Classical Heisenberg spins on the cubic lattice of linked octahedra, with J₁, J₂, J₃ and J₅

The infinite cubic lattice of linked octahedra consists of the integer points (x, y, z) with exactly two coordinates divisible by 3, with metric R² = x² + y² + z². Each site has a classical unit vector S in three dimensions, and H = Σ J Sᵢ·Sⱼ, counting each pair once, with couplings labelled by symmetry class.

class | R² | example | pairs per site
1 | 1 | (1,0,0) to (2,0,0) | 1/2
2 | 2 | (1,0,0) to (0,1,0) | 2
3 | 4 | (−1,0,0) to (1,0,0) | 1/2
5 | 8 | (2,0,0) to (0,2,0) | 2

Bound the ground-state energy per site, E₀, for (J₁, J₂, J₃, J₅) = (20, 6, 19, 19), (−3, 1, 3, 2), (3, 1, 1, 1) and (4, −1, 1, −1).

Decimal bounds are rounded outwards (lower ones down, upper ones up). The field that saturates the spins is rounded up, and gaps come from the printed bounds.

The Luttinger–Tisza method relaxes |S| = 1 on every site to ⟨|S|²⟩ = 1 on average. The energy is then a quadratic form in Fourier modes, so E₀ ≥ min λ(k), where λ is the lowest eigenvalue of Λ = ½ Σ J e^(ik·r), summed over the separations r from one sublattice to another. Here k·r = ux + vy + wz, and the sublattices are those of (0,0,1), (0,1,0), (1,0,0), (0,0,2), (0,2,0) and (2,0,0). The nonzero upper entries are
Λ₁₂ = (1/2)J₂ e^(i(v−w)) + (1/2)J₅ e^(i(−2v+2w))
Λ₁₃ = (1/2)J₂ e^(i(u−w)) + (1/2)J₅ e^(i(−2u+2w))
Λ₁₄ = (1/2)J₁ e^(iw) + (1/2)J₃ e^(−2iw)
Λ₁₅ = Λ₂₄ = (1/2)J₂ e^(i(−v−w)) + (1/2)J₅ e^(i(2v+2w))
Λ₁₆ = Λ₃₄ = (1/2)J₂ e^(i(−u−w)) + (1/2)J₅ e^(i(2u+2w))
Λ₂₃ = (1/2)J₂ e^(i(u−v)) + (1/2)J₅ e^(i(−2u+2v))
Λ₂₅ = (1/2)J₁ e^(iv) + (1/2)J₃ e^(−2iv)
Λ₂₆ = Λ₃₅ = (1/2)J₂ e^(i(−u−v)) + (1/2)J₅ e^(i(2u+2v))
Λ₃₆ = (1/2)J₁ e^(iu) + (1/2)J₃ e^(−2iu)
Λ₄₅ = (1/2)J₂ e^(i(−v+w)) + (1/2)J₅ e^(i(2v−2w))
Λ₄₆ = (1/2)J₂ e^(i(−u+w)) + (1/2)J₅ e^(i(2u−2w))
Λ₅₆ = (1/2)J₂ e^(i(−u+v)) + (1/2)J₅ e^(i(2u−2v))

Symmetric points of the zone, with some exact eigenvalues, are:
k₁ = (0°, 0°, 0°): (J₁ − 2J₂ + J₃ − 2J₅)/2 (×2), (−J₁ − J₃)/2 (×3), (J₁ + 4J₂ + J₃ + 4J₅)/2
k₂ = (60°, 0°, 0°): (J₁ − 2J₂ + J₃ − 2J₅)/2, (−J₁ − J₃)/2 (×2), (J₁ − J₃)/2, and two more
k₃ = (60°, 60°, 0°): (J₃ − J₁ − 2J₂ − 2J₅)/2, (−J₁ − J₃)/2, (J₁ − J₃)/2 (×2), and two more
k₄ = (60°, 60°, 60°): (J₃ − J₁ − 2J₂ − 2J₅)/2 (×2), (J₁ − J₃)/2 (×3), (4J₂ + J₃ + 4J₅ − J₁)/2

For (20, 6, 19, 19), in terms of each class's mean C = ⟨Sᵢ·Sⱼ⟩, the energy per site is E = 10C₁ + 12C₂ + (19/2)C₃ + 38C₅ ≥ −139/2. A squared sum of the spins a, b, c, … of a cluster is never negative, and averaging it over the cluster's symmetry images constrains these means. Brackets give the classes of its pairs. Elaborate squares can do better than simple ones, but are listed only where they match the best bound from λ.
On the regular octahedron a (0,0,−1), b (0,−1,0), c (−1,0,0), d (1,0,0), e (0,1,0), f (0,0,1) [ab, ac, ad, ae, bc, bd, bf, ce, cf, de, df, ef in class 2; af, be, cd in 3], ⟨|a + b + c + d + e + f|²⟩ = 6 + 24C₂ + 6C₃, so L₁ = 1 + 4C₂ + C₃ ≥ 0.
On the equilateral triangle a (2,0,0), b (0,2,0), c (0,0,2) [all pairs in class 5], ⟨|a + b + c|²⟩ = 3 + 6C₅, so L₂ = 1 + 2C₅ ≥ 0. So E + 77/2 = 3L₁ + 19L₂ + 10(1 + C₁) + (13/2)(1 + C₃) ≥ 0.
In floating point, λ = −39/2, −39/2, −51/2, −51/2 at the symmetric points. The least found is −31.4643, at k = (49.4°, 32.3°, 32.3°). A grid of N steps along each reciprocal period misses at most B(2π/N)²/8, where B sums bounds on Λ's second derivatives in those phases. With B = 212/3, the grids N = 8, 64, 256 (refined only where needed, in interval arithmetic) have the least λ = −31.3680, −31.4607, −31.46427, and so prove E₀ ≥ −36.9, −31.546, −31.4696, in 20 s.
Coplanar spins at azimuth k·r + φ on the site at r (one φ for each sublattice), with k = (32.3°, 87.7°, 32.3°), φ = (0°, −35.5°, 120°, −155.5°, 0°, −35.5°), all at polar angle 90° (as whenever none is given), have C = (−0.547563, −0.058770, −0.764921, −0.474122) and E ≤ −31.4642. So −31.4696 ≤ E₀ ≤ −31.4642. Relative to the size of the upper bound, the gaps were 121% (bonds), 22% (squares) and 0.017% (Luttinger–Tisza, all from the grid and rounding). The lower bound used only ⟨|S|²⟩ = 1, so it holds for every mode. The uniform mode has eigenvalue 139/2, so at magnetization M, E ≥ −31.4696 + 100.9696M², and a field h ≥ 201.94, which adds −hM, saturates the spins.

For (−3, 1, 3, 2), E = −(3/2)C₁ + 2C₂ + (3/2)C₃ + 4C₅ ≥ −9. Better, E + 5 = (1/2)L₁ + 2L₂ + (3/2)(1 − C₁) + (1 + C₃) ≥ 0.
Here λ = −3, −3, −3, −3 at the symmetric points. The least found is −4, at k = (40°, 30°, 30°). With B = 17/2, the grids N = 8, 64, 256 each have the least λ = −4, and so prove E₀ ≥ −4.66, −4.011, −4.0007, in 20 s.
Coplanar spins with k = (30°, 30°, 30°), φ = (0°, 120°, −120°, −83.1°, 36.9°, 156.9°) have C = (0.6004, −0.0501, −0.7997, −0.4499) and E ≤ −3.9999. So −4.0007 ≤ E₀ ≤ −3.9999. The gaps were 125% (bonds), 25% (squares) and 0.020% (Luttinger–Tisza, all from the grid and rounding).

For (3, 1, 1, 1), E = (3/2)C₁ + 2C₂ + (1/2)C₃ + 2C₅ ≥ −6. Better, E + 3 = (1/2)L₁ + L₂ + (3/2)(1 + C₁) ≥ 0.
Here λ = −2, −2, −3, −3 at the symmetric points. The least found is −3, at k₃ and k₄.
Coplanar spins with k = (60°, 60°, 60°), φ = (0°, −120°, 120°, 120°, 0°, −120°) have C = (−1, −1/2, 1, −1/2) and E = −3. So E₀ = −3. The gaps were 100% (bonds) and 0 (squares).

For (4, −1, 1, −1), E = 2C₁ − 2C₂ + (1/2)C₃ − 2C₅ ≥ −13/2.
On (−1,0,0), (1,0,0), (0,1,0) [ac, bc in 2; ab in 3], ⟨|2c − a − b|²⟩ = 6 − 8C₂ + 2C₃, so L₃ = 3 − 4C₂ + C₃ ≥ 0. So E + 11/2 = (1/2)L₃ + 2(1 + C₁) + 2(1 − C₅) ≥ 0.
Here λ = −5/2, −5/2, −7/2, −11/2 at the symmetric points. The least found is −11/2, at k₄.
Collinear spins with k = (60°, 60°, 60°), φ = (0°, 0°, 0°, 120°, 120°, 120°) have C = (−1, 1, 1, 1) and E = −11/2. So E₀ = −11/2. The gaps were 18% (bonds) and 0 (squares).